Rydberg blockade on a line of 22, at detuning Δ = 2

22 atoms are numbered along a line, and first and second neighbours are blockaded. No such pair may be doubly excited. In units of half the Rabi frequency, H = −Σ σˣᵢ − Δk on the allowed configurations, where k counts excited atoms and Δ = 2. Bound the lowest energy E₀.

Bounds, including those on Hψ/ψ, ⟨k⟩ and the cliques' levels, are rounded outwards (lower ones down, upper ones up). Widths come from the printed bounds.

Keeping the blockade only inside the cliques {1}, {2,3,4}, {5,6,7}, {8,9,10}, {11,12,13}, {14,15,16}, {17,18,19}, {20,21,22} enlarges the space, which can only lower the energy. Each clique is then a superatom whose drive grows as √size, with lowest level −(2 + √(4 + 4×3))/2 = −3 and −(2 + √(4 + 4×1))/2 > −2.415, so E₀ ≥ −7×3 − 2.415 = −23.415.

Off-diagonal elements are ≤ 0, so E₀ ≥ min Hψ/ψ for any ψ > 0 (Barta). The N(k) configurations with k excitations leave at most F(k) atoms free to be excited. Take ψ = 1.07ᵏ. Then Hψ/ψ (last column) is lowest for an excited set that leaves the most free:
k | N | such a set | its free atoms | F | −k/1.07 − 2k − 1.07F ≥
0 | 1 | {} | {1…22} | 22 | −23.54
1 | 22 | {1} | {4…22} | 19 | −23.27
2 | 190 | {1,4} | {7…22} | 16 | −22.99
3 | 816 | {1,4,7} | {10…22} | 13 | −22.72
4 | 1820 | {1,4,7,10} | {13…22} | 10 | −22.44
5 | 2002 | {1,4,7,10,13} | {16…22} | 7 | −22.17
6 | 924 | {1,4,7,10,13,16} | {19,20,21,22} | 4 | −21.89
7 | 120 | {1,4,7,10,13,16,19} | {22} | 1 | −21.62
8 | 1 | {1,4,7,10,13,16,19,22} | {} | 0 | −23.48
So this ψ gives E₀ ≥ −23.54. From above, ψ = 1.2ᵏ weights the rows by N×1.44ᵏ ≈ 1, 31.7, 394, 2437, 7826, 12,396, 8238, 1541, 18.5. The unrounded weights give ⟨k⟩ ≥ 4.919, so E₀ ≤ −(2 + 2/1.2)⟨k⟩ ≤ −18.03.

Now let ψ be any function of k. Barta gives E₀ ≥ −22.07 if every ratio r(k) = ψ(k+1)/ψ(k) has F(k)r(k) ≤ 22.07 − 2k − k/r(k−1). Rounding each down:
  r(0) = 22.07/22 → 1.003
  r(1) = (22.07 − 2 − 1/1.003)/19 → 1.003
  r(2) = (22.07 − 4 − 2/1.003)/16 → 1.004
  r(3) = (22.07 − 6 − 3/1.004)/13 → 1.006
  r(4) = (22.07 − 8 − 4/1.006)/10 → 1.009
  r(5) = (22.07 − 10 − 5/1.009)/7 → 1.016
  r(6) = (22.07 − 12 − 6/1.016)/4 → 1.041
  r(7) = (22.07 − 14 − 7/1.041)/1 → 1.345
and finally 22.07 − 16 − 8/1.345 ≈ 0.12 ≥ 0. This is a tridiagonal eigenproblem with squared off-diagonals (k+1)F(k) = 22, 38, 48, 52, 50, 42, 28, 8. Rayleigh's upper bound replaces F(k) by its mean (k+1)N(k+1)/N(k), giving 22, 2²×190/22 ≈ 34.5, 3²×816/190 ≈ 38.7, 4²×1820/816 ≈ 35.7, 5²×2002/1820 ≈ 27.5, 6²×924/2002 ≈ 16.6, 7²×120/924 ≈ 6.36, 8²×1/120 ≈ 0.533.

Or each excited atom brings its own factor:
atoms | neighbours | factor | true occupation ≈
1, 22 | 1: {2,3} | 1.29 | 0.83
2, 21 | 2: {1,3,4} | 0.85 | 0.01
3, 20 | 3: {1,2,4,5} | 0.85 | 0.01
4, 19 | 4: {2,3,5,6} | 1.29 | 0.80
5, 18 | 5: {3,4,6,7} | 0.85 | 0.01
6, 17 | 6: {4,5,7,8} | 0.85 | 0.01
7, 16 | 7: {5,6,8,9} | 1.29 | 0.78
8, 15 | 8: {6,7,9,10} | 0.85 | 0.01
9, 14 | 9: {7,8,10,11} | 0.85 | 0.01
10, 13 | 10: {8,9,11,12} | 1.29 | 0.78
11, 12 | 11: {9,10,12,13} | 0.85 | 0.01
Of the 5896 configurations, none is worse than the first of these three:
  {2,5,8,11,14,17,20} excited, none free: −14 − 7/0.85 ≥ −22.236
  {2,5,8,11,14,17,21} excited, none free: −14 − 7/0.85 ≥ −22.236
  {2,5,8,11,14,18,21} excited, none free: −14 − 7/0.85 ≥ −22.236
So E₀ ≥ −22.236, against −23.54 with one factor.

Barta's and Rayleigh's bounds, each optimized separately, with parameters counted after symmetry and widths relative to the 3.4743 that driving provably gains below −16:
  ψ(k), from the two tridiagonal eigenvalues (8 parameters): [−22.0630, −18.1530], 113%
  a factor per excited atom (11 parameters): [−22.2180, −19.4448], 80%
  × a function of k (18 parameters): [−21.4197, −19.4493], 57%
  × a factor per free atom (28 parameters, 0.3 s): [−19.8981, −19.4690], 12%
  × pair factors at distance 2 in the blockade graph (37 parameters, 1 s): [−19.6644, −19.4701], 5.6%
  eigenvector (all 5896 configurations): [−19.4744, −19.4743]

Eigenvectors also give E₀ ≥ −17.9048 at Δ = 1.75 and −21.1429 at 2.25. By concavity in Δ, the ground state's ⟨k⟩ lies between 4(19.4743 − 17.9048) = 6.278 and 4(21.1429 − 19.4743) = 6.6744.